Two protons and four neutrons in the 0f7/2 shell with a schematic force: bounds on the lowest I = 2, T = 1 level

Two protons and four neutrons occupy one j = 7/2 orbit, a finite basis of 16 states. In MeV,
H = 3 n₀ − 2 n₁ − n₂ + n₃ − 2 n₄ + 3 n₅ − n₇,
where n_J counts the pairs of angular momentum J = 0, …, 7 (isospin 1 for even J, 0 for odd). Bound E, the lowest of the 13 levels with total spin I = 2 and isospin T = 1.

Bounds are rounded outwards (lower ones down, upper ones up), and the certificate's collected terms down. Gaps and percentages come from the printed numbers.

⟨H⟩ depends only on the mean n_J ≥ 0, so minimizing it under any conditions that every state obeys bounds E from below. There are 6·5/2 = 15 pairs, so E ≥ 15·(−2) = −30. Written as a sum over pairs, T² fixes Y = n₀ + n₂ + n₄ + n₆ at T(T + 1)/2 + 3·6·4/8 = 10. Likewise I² fixes X = 2 n₁ + 6 n₂ + 12 n₃ + 20 n₄ + 30 n₅ + 42 n₆ + 56 n₇ at I(I + 1) + 6·4·j(j + 1) = 6 + 378 = 384. These sum rules give −26.78, at n₁ = 16/9, n₄ = 10 and n₇ = 29/9.

The square of the rank-k multipole operator (k = 2, …, 7) can't be negative. Recoupled into pairs, it is G_k = 6 + 2 Σ R_k(J) n_J ≥ 0, with R_k(J) = −8(−1)^J{7/2 7/2 J; 7/2 7/2 k} (a 6j symbol). The isovector one (k ≥ 1) is G′_k = 18 + 2 (Σ_(J even) − 3 Σ_(J odd)) R_k(J) n_J ≥ 0. The SO(5) quasi-spin Casimir gives n₀ = [(6 − v)(16 − v)/4 + t(t + 1) − 2]/8 at seniority v and reduced isospin t. State counting allows (v, t) = (2, 1), (4, 2), (4, 1), (4, 0) and (6, 1), with n₀ = 7/4, 5/4, 3/4, 1/2 and 0, so n₀ ≤ 7/4.

Of these 14 inequalities the minimum violates three. Each step imposes the violated one that raises the bound most. Bounds come from the unrounded minima.
1. G′₂ = 18 + (210 n₀ − 510 n₁ + 98 n₂ − 30 n₃ − 70 n₄ + 330 n₅ − 70 n₆ − 294 n₇)/105 is −6.32 there. Imposing G′₂ ≥ 0 gives E ≥ −23.05, at n₁ ≈ 1.01, n₂ = 83/28, n₄ = 197/28 and n₇ ≈ 3.99. In its place, G₆ (which was −1.8) would give −23.50 and G₅ (which was −3.0) would give −24.88.
2. G₆ = 6 + (858 n₀ − 286 n₁ − 286 n₂ + 442 n₃ − 286 n₄ + 106 n₅ − 22 n₆ + 2 n₇)/429 is −1.32 there. Imposing G₆ ≥ 0 gives E ≥ −22.68, at n₁ ≈ 0.681, n₂ ≈ 0.856, n₃ ≈ 1.07, n₄ ≈ 9.14 and n₇ ≈ 3.25. In its place, G′₁ (which was −4.9) would give −22.89.
3. G₅ = 6 − (6006 n₀ + 286 n₁ − 3146 n₂ + 78 n₃ + 2678 n₄ − 2178 n₅ + 742 n₆ − 98 n₇)/3003 is −1.24 there. Imposing G₅ ≥ 0 gives E ≥ −22.08, at n₁ ≈ 0.5744, n₂ ≈ 1.489, n₃ ≈ 1.003, n₄ ≈ 8.511 and n₇ ≈ 3.422.
Now all 14 hold, and G′₂ is no longer tight. For a certificate, subtract the conditions with rounded multipliers, collect terms, and give all 15 pairs the lowest coefficient:
H ≥ H − 1.776 G₆ − 0.4817 G₅ − 0.4683 (Y − 10) + 0.0047 (X − 384)
≥ −10.6680 − 0.0569 n₀ − 0.7608 n₁ − 0.7608 n₂ − 0.7610 n₃ − 0.7608 n₄ + 2.3528 n₅ − 0.0609 n₆ − 0.7608 n₇
≥ −10.6680 − 15·0.7610 ≥ −22.09. The unrounded certificate, which isn't printed, proves the stronger −22.08.
Leaving out one group at a time, the linear program falls to −22.89 without the even-rank G_k and to −22.68 without the odd-rank G_k, and can spare seniority or the G′_k.

Trial states in this sector bound E from above. One of greatest G₂, with n_J ≈ 1.29, 0.86, 3.37, 0.96, 2.10, 0.19, 3.23, 2.98, gives E ≤ −6.87. The best I = 2, T = 1 vector in 153 determinants (30 ms), with n_J ≈ 0.02, 0.30, 1.73, 1.48, 6.44, 1.15, 1.81, 2.07, gives E ≤ −12.26. The best vector's excess of 9.83 MeV over −22.09 comes from the certificate's terms (multiplier times value in the unrounded state), led by 1.776·2.13 for G₆ (38%), 3.1138·1.15 for n₅ (36%), 0.7001·1.81 for n₆ (13%) and 0.4817·2.41 for G₅ (12%). The other 1% is rounding and smaller terms.

For O of the form a†a†a† (T1) or a†a†a (T2), the three-body terms of O†O + OO† ≥ 0 cancel, which leaves 37 matrix conditions on the n_J, of size ≤ 8. Step 3 violates eleven, above all T2 at rank 11/2 and isospin 1/2. That one implies 3 n₀ − 45 n₁ + 68 n₂ + 19 n₃ − 30 n₄ + 144 n₅ + 11 n₆ − 11 n₇ ≥ 0, where step 3 has −199, and this cut alone gives −19.29. With all 37, a minimum (uncertified) has n_J ≈ 0.00, 0.23, 1.95, 1.39, 7.08, 0.63, 0.97, 2.75.
conditions | E ≥ | gap | time
sum rules | −26.78 | 187% | <1 ms
linear program | −22.08 | 127% | 1 ms
+ T1 | −21.42 | 118% | 20 ms
+ T2 | −16.04 | 49% | 40 ms
Gaps to the upper bound are shares of the 7.76 MeV of binding below −4.50, the mean energy of all T = 1 states. So −16.04 ≤ E ≤ −12.26 MeV, with the lower bound from the T2 row, whose own certificate isn't printed.

Nearby spins have these numbers of levels, two lower bounds and upper bound.
I | levels | linear program | + T1, T2 | E ≤
0 | 5 | −22.06 | −15.64 | −12.45
1 | 4 | −22.07 | −15.84 | −9.73
2 | 13 | −22.08 | −16.04 | −12.26
3 | 11 | −22.03 | −16.10 | −11.95
4 | 17 | −21.91 | −15.82 | −12.06
5 | 13 | −21.62 | −15.45 | −12.13
6 | 16 | −21.03 | −14.96 | −11.75
7 | 11 | −20.34 | −14.36 | −9.28
The lowest T = 1 level lies at or below −12.45. Run on all 15 possible spins, listed or not, the linear program leaves I ≤ 13 for it, the least bound among the rest being −11.26 at I = 14. Adding T1 and T2 leaves I ≤ 9, the least bound among the rest being −11.95 at I = 10.